Ground-state bootstrap of an anharmonic well in a magnetic field

A spinless particle of unit mass and charge moves in ℝ², with ħ = 1, in a uniform field B = 2 across the plane. H = ½(p − A)² + V, with A = ½B(−y, x) and
  V = −x² + 0.5x⁴ + 2y² + y.
Bound the ground energy E₀ on both sides.

Bounds, including those on V and trial energies, are rounded outwards (lower ones down, upper ones up). Widths, growth factors and percentages come from the printed numbers, and keep two significant digits.

Expanded,
  H = 0.5p_x² + 0.5p_y² − xp_y + yp_x + 0.5x⁴ − 0.5x² + 2.5y² + y.
Means are averaged over the symmetry x → −x with complex conjugation. The equations of motion are
  i[H, x] = p_x + y
  i[H, y] = p_y − x
  i[H, p_x] = p_y − 2x³ + x
  i[H, p_y] = −p_x − 5y − 1
and stationarity gives
  O = x: ⟨p_x⟩ + ⟨y⟩ = 0
  O = p_y: −⟨p_x⟩ − 5⟨y⟩ − 1 = 0
  O = xy: ⟨xp_y⟩ + ⟨yp_x⟩ − ⟨x²⟩ + ⟨y²⟩ = 0
  O = xp_x: ⟨p_x²⟩ + ⟨xp_y⟩ + ⟨yp_x⟩ − 2⟨x⁴⟩ + ⟨x²⟩ = 0
  O = yp_y: ⟨p_y²⟩ − ⟨xp_y⟩ − ⟨yp_x⟩ − 5⟨y²⟩ − ⟨y⟩ = 0
No operator lowers the ground energy, so ⟨O†[H, O]⟩ ≥ 0:
  O = x − iy: −⟨xp_y⟩ + ⟨yp_x⟩ + ⟨x²⟩ + ⟨y²⟩ + 1 ≥ 0
  O = p_x + ip_y: −⟨p_x²⟩ − ⟨p_y²⟩ + 2⟨x³p_y⟩ − ⟨xp_y⟩ − 5⟨yp_x⟩ − ⟨p_x⟩ + 3⟨x²⟩ + 2 ≥ 0
  O = p_x − ip_y: ⟨p_x²⟩ + ⟨p_y²⟩ − 2⟨x³p_y⟩ + ⟨xp_y⟩ + 5⟨yp_x⟩ + ⟨p_x⟩ + 3⟨x²⟩ + 2 ≥ 0
  O = p_x − ix: −⟨p_x²⟩ + ⟨xp_y⟩ − ⟨yp_x⟩ − 2⟨x⁴⟩ + 4⟨x²⟩ ≥ 0
  O = p_y − iy: −⟨p_y²⟩ + ⟨xp_y⟩ − ⟨yp_x⟩ − 5⟨y²⟩ − ⟨y⟩ + 3 ≥ 0

The lowest Landau level and V ≥ −0.626, which a sum of squares proves, give E₀ ≥ 0.374. With mixed moments, H equals 0.82 + v†Gv, where the positive pivots of G's Gaussian elimination show that it is a sum of squares:
  v = (ip_y, p_x, y, x², ix, 1), G = [0.5, 0.323, 1.08, 0, −0.5, 0.19; 0.323, 0.5, 0.5, 0, −0.46, 0; 1.08, 0.5, 2.5, 0, −0.99, 0.5; 0, 0, 0, 0.5, 0, −0.533; −0.5, −0.46, −0.99, 0, 0.566, −0.133; 0.19, 0, 0.5, −0.533, −0.133, 0.72], pivots ≈ 0.50, 0.29, 0.033, 0.50, 0.0013, 0.027
So E₀ ≥ 0.82.

By themselves, squares O†O with O above weight 2 add nothing, since their leading terms can't cancel. They count in the rows that impose both ⟨O†O⟩ ≥ 0 and ⟨O†[H, O]⟩ ≥ 0. The weights are 1 for x and 2 for y and each momentum. The table has the least and greatest ⟨H⟩ that the constraints allow, for all O up to a weight, from exactly checked semidefinite duals. The width between them is relative to E₀ − min V ≈ 1.89.

constraints | free moments | lower | upper | width | seconds
squares only | 11 | 0.85 | none | — | 0.01
both, weight 2 | 5 | 0.85 | 1.39 | 0.29 | 0.03
both, weight 3 | 11 | 1.235 | 1.37 | 0.071 | 0.05
both, weight 4 | 19 | 1.26033 | 1.2652 | 0.0026 | 0.1
both, weight 5 | 34 | 1.2606502 | 1.260705 | 2.9×10⁻⁵ | 0.3
both, weight 6 | 46 | 1.26065762 | 1.26065764 | 1.1×10⁻⁸ | 2

A trial state with 46 oscillator states a mode gives E₀ ≤ 1.26065763. With constraints left out at weight 4, each bound's distance from the opposite end of the best interval, [1.26065762, 1.26065763], grows by the factor in brackets:

restriction | lower | upper
momenta appear in no product | 1.221 (×120) | 1.39 (×28)
no product of two momenta | 1.2580 (×8.1) | 1.299 (×8.4)
no O above weight 2 mixes variables | 1.240 (×63) | 1.327 (×15)
⟨O†[H, O]⟩ ≥ 0 only to weight 3, stationarity kept | 1.235 (×78) | 1.37 (×24)
⟨O†O⟩ only to weight 3 | 1.2577 (×9.0) | 1.321 (×13)

With ⟨H⟩ at most the trial state's energy, the constraints bound other means, beside uncertified values.

mean of | certified at weight 4 | an optimum with squares only
L = xp_y − yp_x | [0.2438, 0.2491] | 0.67
x² + y² | [0.8259, 0.8307] | 1.32
y | [−0.25001, −0.24999] | −0.25
x² − y² | [0.2960, 0.3007] | 0.81
(x² + y²)² | [1.2526, 1.2620] | not fixed

The trial states (x + iy)ᵐ exp(−(x² + y²)/4v) have energies
  m = 0: 0.25/v + 2v + 1.5v² ≤ 1.569 at v = 0.29
  m = 1: 0.5/v − 1 + 4v + 4.5v² ≤ 2.259 at v = 0.28
At B = 0, weight 4 and a trial state put the ground energy in [0.94376, 0.94390], so the diamagnetic shift is in [0.316757, 0.316898]. Keeping the zero-field state adds B²⟨x² + y²⟩/8 ≈ 0.458, which is 45% above the shift's upper bound. In other fields, at weight 4:

B | E₀ | ⟨xp_y − yp_x⟩
1 | [1.02840, 1.02893] | [0.1137, 0.1149]
3 | [1.593, 1.607] | [0.399, 0.455]
4 | [1.987, 2.014] | [0.59, 0.78]